Borromean windows of AABC and its parts, in Gaussian wells

Particles move in the three-dimensional continuum at zero total momentum, with H = Σkᵢpᵢ² + gΣxᵢⱼ v(rᵢⱼ), p = −i∇ and v(r) = −exp(−r²). Here k = ħ²/2m is 1/3 for A, 1 for B and 1/10 for C, and x is 0.5 for AA, 1 for AB, 0.32 for AC and 0.41 for BC. Like particles are bosons. For AAB, AAC, ABC and AABC, numbered as written, bound the critical g above which H has negative spectrum. Which can be bound while none of their parts is?

Bounds are rounded outwards (lower ones down, upper ones up), which can only narrow a proved window. The table's ratios come from the printed bounds, and are also rounded outwards.

Counting nodes at zero energy shows that p² + gv first binds at g₀ ∈ [2.684, 2.6841]. So a pair binds at g₀(kᵢ + kⱼ)/x, which is in [3.578, 3.579] for AA, [3.578, 3.579] for AB, [3.634, 3.635] for AC and [7.200, 7.202] for BC.
If the kinetic energy T is at least Σaᵢⱼpᵢⱼ², with each pᵢⱼ conjugate to rᵢⱼ, then H ≥ 0 for g ≤ g₀ min(a/x). The naive shares (kᵢ + kⱼ)/(number of bodies − 1) drop each pair's overall motion, and Hall and Post's (kᵢ + kⱼ)(mᵢ + mⱼ)/Σm do not. Better still, take a simplex with squared edges Dᵢⱼ, put (Dⱼₗ − Dᵢₗ)/2Dᵢⱼ of each spectator's pₗ into pᵢⱼ, match T whenever pᵢ = −pⱼ and the rest vanish, and tune D until a is nearly proportional to x. Shares and their equations are exact rationals, used unrounded, and decimals of a/x are rounded down. In the other direction, a trial state has negative energy above g = ⟨T⟩/⟨−Σxv⟩.

AAB. For AA and AB, the naive a/x = (2/3, 2/3) gives 1.789, and Hall and Post's (8/7, 16/21) gives 2.044. Edges D₁₂ = 8 and D₁₃ = 11 give p₁₂ = (p₁ − p₂)/2 and p₁₃ = (p₁ − p₃)/2 + (3/22)p₂. Matching needs
a₁₂ + (32/121) a₁₃ = 2/3
(1/4) a₁₂ + (170/121) a₁₃ = 4/3
so T = (106/243) p₁₂² + (847/972) (p₁₃² + p₂₃²). Now a/x ≥ (0.8724, 0.8713), and nothing binds up to 2.338. A Gaussian with ⟨r²⟩ ≈ (2.46, 3.21) has ⟨T⟩ ≤ 1.623 and ⟨Σxv⟩ ≤ −0.4762, so its energy is negative from g = 3.409.

AAC. For AA and AC, the naive a/x = (2/3, 0.6770) gives 1.789, and Hall and Post's (1/2, 1.100) gives only 1.342. Edges D₁₂ = 39 and D₁₃ = 31 give p₁₂ = (p₁ − p₂)/2 and p₁₃ = (p₁ − p₃)/2 − (4/31)p₂. Matching needs
a₁₂ + 0.7914 a₁₃ ≈ 0.6667
(1/4) a₁₂ + 1.1376 a₁₃ ≈ 0.4333
so T ≈ 0.4421 p₁₂² + 0.2838 (p₁₃² + p₂₃²). Now a/x ≥ (0.8842, 0.8867), and nothing binds up to 2.373. A Gaussian with ⟨r²⟩ ≈ (3.40, 2.78) has ⟨T⟩ ≤ 0.7526 and ⟨Σxv⟩ ≤ −0.2176, so its energy is negative from g = 3.459.

ABC. For AB, AC and BC, the naive a/x = (2/3, 0.6770, 55/41) gives 1.789, and Hall and Post's (8/21, 1.257, 2.108) gives only 1.022. Edges D₁₂ = 53, D₁₃ = 29 and D₂₃ = 55 give p₁₂ = (p₁ − p₂)/2 + (13/53)p₃, p₁₃ = (p₁ − p₃)/2 + (1/29)p₂ and p₂₃ = (p₂ − p₃)/2 − (12/55)p₁. Matching needs
a₁₂ + 0.2167 a₁₃ + 0.5158 a₂₃ ≈ 1.333
0.0649 a₁₂ + a₁₃ + 0.0794 a₂₃ ≈ 0.4333
0.5554 a₁₂ + 0.2857 a₁₃ + a₂₃ ≈ 1.1
so T ≈ 1.041 p₁₂² + 0.3319 p₁₃² + 0.4268 p₂₃². Now a/x ≥ (1.041, 1.037, 1.041), and nothing binds up to 2.783. A Gaussian with ⟨r²⟩ ≈ (3.31, 2.17, 3.60) has ⟨T⟩ ≤ 1.323 and ⟨Σxv⟩ ≤ −0.3232, so its energy is negative from g = 4.094.

AABC. For AA, AB, AC and BC, the naive a/x = (4/9, 4/9, 0.4513, 0.8943) gives 1.192, and Hall and Post's (8/17, 0.3137, 1.035, 1.736) gives only 0.841. Edges D₁₂ = 62, D₁₃ = 94, D₁₄ = 52 and D₃₄ = 91 give p₁₂ = (p₁ − p₂)/2, p₁₃ = (p₁ − p₃)/2 + (8/47)p₂ + (39/188)p₄, p₁₄ = (p₁ − p₄)/2 − (5/52)p₂ − (3/104)p₃ and p₃₄ = (p₃ − p₄)/2 − (3/13)(p₁ + p₂). Matching needs
a₁₂ + 0.2175 a₁₃ + 0.7108 a₁₄ ≈ 0.6667
(1/4) a₁₂ + 1.4492 a₁₃ + 0.2842 a₁₄ + 0.5340 a₃₄ ≈ 1.333
(1/4) a₁₂ + 0.0870 a₁₃ + 1.1631 a₁₄ + 0.0725 a₃₄ ≈ 0.4333
1.0010 a₁₃ + 0.4440 a₁₄ + a₃₄ ≈ 1.1
so T ≈ 0.3523 p₁₂² + 0.7076 (p₁₃² + p₂₃²) + 0.2258 (p₁₄² + p₂₄²) + 0.2915 p₃₄². Now a/x ≥ (0.7045, 0.7075, 0.7055, 0.7109), and nothing binds up to 1.890. A Gaussian with ⟨r²⟩ ≈ (2.58, 3.56, 2.26, 3.55) has ⟨T⟩ ≤ 1.839 and ⟨Σxv⟩ ≤ −0.6615, so its energy is negative from g = 2.781.

Sums of correlated Gaussians (their number and time in brackets) give upper bounds. The last column is the critical g relative to the g at which one of the cluster's pairs first binds, so it is at most 1.
cluster | critical g ≥ | ≤, small basis | ≤, large basis | ratio
AAB | 2.338 | 2.803 (8, 0.1 s) | 2.790 (32, 1.0 s) | [0.653, 0.780]
AAC | 2.373 | 2.849 (8, 0.2 s) | 2.836 (32, 1 s) | [0.663, 0.793]
ABC | 2.783 | 3.309 (8, 0.1 s) | 3.267 (32, 0.6 s) | [0.777, 0.914]
AABC | 1.890 | 2.401 (10, 0.3 s) | 2.385 (48, 4.3 s) | [0.528, 0.667]
AAB is bound with no bound part for 2.790 < g ≤ 3.578. AAC is bound with no bound part for 2.836 < g ≤ 3.578. ABC is bound with no bound part for 3.267 < g ≤ 3.578. AABC has negative spectrum before any pair does, but AAB is only excluded up to 2.338, so which of them binds first is undecided.